Delsarte–Yudin bounds for 41 particles on the sphere S⁴ with the flat-topped repulsion exp(−(r/1.2)³)

N = 41 classical particles lie on the unit sphere in ℝ⁵, and r is the chord between two. The energy E sums exp(−(r/1.2)³) over all 820 pairs, and E₀ is its minimum. Particles may coincide.

Bounds are rounded outwards (lower ones down, upper ones up). Gaps and the slack on the trial come from the printed bounds.

Write exp(−(r/1.2)³) as f(t), with t = x·y = 1 − r²/2. The zonal polynomials of S⁴ are P₁ = t, P₂ = (5t² − 1)/4, P₃ = (7t³ − 3t)/4, P₄ = (21t⁴ − 14t² + 1)/8, P₅ = (33t⁵ − 30t³ + 5t)/8, … By the addition theorem, each structure factor S_k = 1 + (2/41) Σ_pairs P_k(t) is a sum of squares. For h = Σ c_k P_k,
E = 840.5 c₀ − 20.5 h(1) + Σ_pairs (f − h) + 20.5 Σ_(k≥1) c_k S_k,
so E₀ ≥ 840.5 c₀ − 20.5 h(1) if h ≤ f and c₁, c₂, … ≥ 0. Numerically f = 0.278 + 0.516 P₁ + 0.304 P₂ + 0.0216 P₃ − 0.0622 P₄ − 0.0374 P₅ − 0.0113 P₆ + … The negative P₄ term rules out h = f.

Linear programs find h, and interval arithmetic proves h ≤ f. The dual optimum (uncertified) gives a particle w partners at each contact point t, and its first negative S_k shows the least degree worth trying next.
degree | t (w) with w ≥ 0.01 | f(t) | lower bound | next S_k ≤ −0.002 (k ≤ 20) | seconds
1 | −0.025 (40) | 0.183 | 150.0 | S₂ = −9.0 | 0.06
2 | −1 (4.9), 0.051 (32.9), 1 (2.2) | 0.01, 0.22, 1 | 194.910 | S₃ = −2.9 | 0.03
3 | −1 (4.1), 0 (32.8), 1 (3.1) | 0.01, 0.195, 1 | 195.217 | – | 0.04

The best of 300 descents puts the particles on 10 sites, to within r = 0.02: 1 site holding 5 and 9 sites holding 4. Pairs of sites lie at t = −1 (×1), −0.999 (×4), −0.024 (×8), 0.001 (×24), 0.024 (×8). Its S_k start 0.0014, 0.026, 0.060, 12, 0.043, 5.6. Its verified energy gives 195.217 ≤ E₀ ≤ 195.408. Random positions average 227.61, so the correlation energy (the amount that the upper bound saves) is 32.20. Relative to the correlation energy, the gap is 141% at degree 1, 1.5% at 2 and 0.59% at 3.

A short certificate is exactly
h = 0.25664 + 0.4852 P₁ + 0.2482 P₂ + 0.0099 P₃,
with h ≤ f proved on 21 subintervals. It has h(1) = 0.99994 against f(1) = 1, so E₀ ≥ 195.207. Its slack on the trial is 0.201. From unrounded values, the S_k supply 77.7% of that, including S₁ (7.0%), S₂ (64.6%) and S₃ (6.1%). The table shares out the rest, assigning the trial's pairs to the nearest local minimum of f − h.
t | P₁, P₂, P₃ | f | h | pairs | share of slack
−1 | −1, 1, −1 | 0.00976 | 0.00974 | 84 | 5.2%
−2×10⁻⁵ | −2×10⁻⁵, −0.25, 1×10⁻⁵ | 0.19459 | 0.19458 | 672 | 15.2%
1 | 1, 1, 1 | 1.00000 | 0.99994 | 64 | 1.9%

The same h gives E₀ ≥ 0.12832N² − 0.49997N for every N.
N | lower | trial's sites × occupancy | upper
39 | 175.675 | 9×4 + 1×3 | 175.858
40 | 185.31320 | 10×4 | 185.32316
41 | 195.207 | 1×5 + 9×4 | 195.408
42 | 205.357 | 2×5 + 8×4 | 205.683
43 | 215.764 | 3×5 + 7×4 | 216.148

Must particles come close? If all pairs have r ≥ r₀, h ≤ f is only needed there, and degree 20 gives E ≥ 195.233 for r₀ = 0.02, E ≥ 195.314 for r₀ = 0.05 and E ≥ 195.588 for r₀ = 0.1. The last exceeds the upper bound, so every ground state has a pair with r < 0.1.